Critical couplings of the well sech(r)/r, from Birman–Schwinger traces

In the continuum in three dimensions, H = −∇² − g v(r) (ħ = 1, mass ½), with v(r) = sech(r)/r. Bound states with ℓ = 0 appear at couplings g₁ < g₂ < …. Bound the first two from the sums Tₙ = Σⱼ gⱼ⁻ⁿ, then repeat for ℓ = 1 and for ℓ = 2.

Bounds are rounded outwards (lower ones down, upper ones up). Percentages come from the printed numbers.

At zero energy the radial function is f, with f″ + 2f′/r = −g v f and f(0) = 1. It decays when the Jost function D(g) = f(∞) vanishes. Expanding f = Σ(−g)ⁿfₙ gives f₀ = 1 and fₙ₊₁(r) = ∫₀^r s v(s) [1 − s/r] fₙ(s) ds, and these nested integrals were enclosed with piecewise Taylor polynomials in 0.4 s. With D = Σ(−g)ⁿdₙ:

d₁ = ∫ r v dr ≈ 1.570796
d₂ ≈ 0.7217549, d₃ ≈ 0.1569636, d₄ ≈ 0.01987239, d₅ ≈ 0.001645544, d₆ ≈ 0.00009605239

Decimals are shown rounded, and later steps use unrounded values. D is the determinant Π(1 − g/gⱼ) of a positive kernel, so T₁ = d₁, T₂ = d₁T₁ − 2d₂, and so on by Newton's identities:

T₂ ≈ 2.467401 − 1.443510 ≈ 1.023891
T₃ ≈ 1.6083247 − 1.1337300 + 0.4708907 ≈ 0.9454854
T₄ ≈ 1.4851651 − 0.7389986 + 0.2465578 − 0.0794896 ≈ 0.9132347
T₅ ≈ 0.8898229, T₆ ≈ 0.8686670

Positivity means Tₙ^(−1/n) < g₁ < Tₙ₋₁/Tₙ. By Bonferroni's inequalities, the first zero of D cut off at order n is a lower bound for odd n and an upper one for even n. A validated node count gives 1.02377289 < g₁ < 1.02377290, and brackets give each printed bound's relative error, from the middle of that interval.

n | Tₙ^(−1/n) | Tₙ₋₁/Tₙ | zero at order n
1 | 0.63 (38%) | none | 0.63 (38%)
2 | 0.988 (3.5%) | 1.54 (50%) | none
3 | 1.0188 (0.49%) | 1.083 (5.8%) | 0.990 (3.3%)
4 | 1.02294 (0.081%) | 1.036 (1.2%) | 1.0273 (0.34%)
5 | 1.02362 (0.015%) | 1.0264 (0.26%) | 1.02356 (0.021%)
6 | 1.023743 (0.0029%) | 1.02436 (0.057%) | 1.0237823 (0.00092%)

Four traces also define a 2×2 Ritz problem, (T₁ − gT₂)(T₃ − gT₄) = (T₂ − gT₃)², or g² − 11.34583g + 10.62534 = 0. Its roots G₁ ≈ 1.030003 and G₂ ≈ 10.316 give g₁ ≤ 1.0301, 1.9 times closer than T₃/T₄, and g₂ ≤ 10.32. Taking G₂⁻⁴ ≈ 0.0000883 out of T₄ raises that trace's bound from 1.022949 to g₁ ≥ 1.022974, which removes 3.0% of its error. Taking G₁⁻² ≈ 0.94259 out of T₂ gives g₂ ≥ 3.50, which is 19% below the node count's g₂ ≈ 4.3432.

For ℓ = 1, the kernel is [1 − (s/r)³]/3:
d₁ = ∫ r v dr/3 ≈ 0.5235988
d₂ ≈ 0.1129039, d₃ ≈ 0.01376257, d₄ ≈ 0.001090533
T₂ ≈ 0.27415568 − 0.22580776 ≈ 0.04834792
T₃ ≈ 0.025314909 − 0.059116334 + 0.041287717 ≈ 0.007486292
T₄ ≈ 0.003919813 − 0.005458667 + 0.007206066 − 0.004362131 ≈ 0.001305081
Then g² − 45.56581g + 224.3318 = 0, so 5.261 ≤ g₁ ≤ 5.62 and, from T₃, 8.1 ≤ g₂ ≤ 40.0.

For ℓ = 2, the kernel is [1 − (s/r)⁵]/5:
d₁ = ∫ r v dr/5 ≈ 0.3141593
d₂ ≈ 0.04393468, d₃ ≈ 0.003684048, d₄ ≈ 0.0002102242
T₂ ≈ 0.09869604 − 0.08786937 ≈ 0.01082667
T₃ ≈ 0.0034013002 − 0.0138024882 + 0.0110521438 ≈ 0.0006509558
T₄ ≈ 0.000204503802 − 0.000475666547 + 0.001157377793 − 0.000840896725 ≈ 0.00004531832
Then g² − 107.4609g + 1304.673 = 0, so 12.18 ≤ g₁ ≤ 14.0 and, from T₃, 15.2 ≤ g₂ ≤ 93.6.

In these two cases node counts give g₁ ≈ 5.3355 and 12.657, and g₂ ≈ 11.266 and 21.165, so g₂/g₁ goes from 4.24 to 2.11 and 1.67. Bargmann's 1/T₁ now falls short of g₁ by 64% and 75%, and T₂^(−1/2) by 15% and 24%. Since 10.32 < 12.18, the second ℓ = 0 level binds before the first ℓ = 2 level.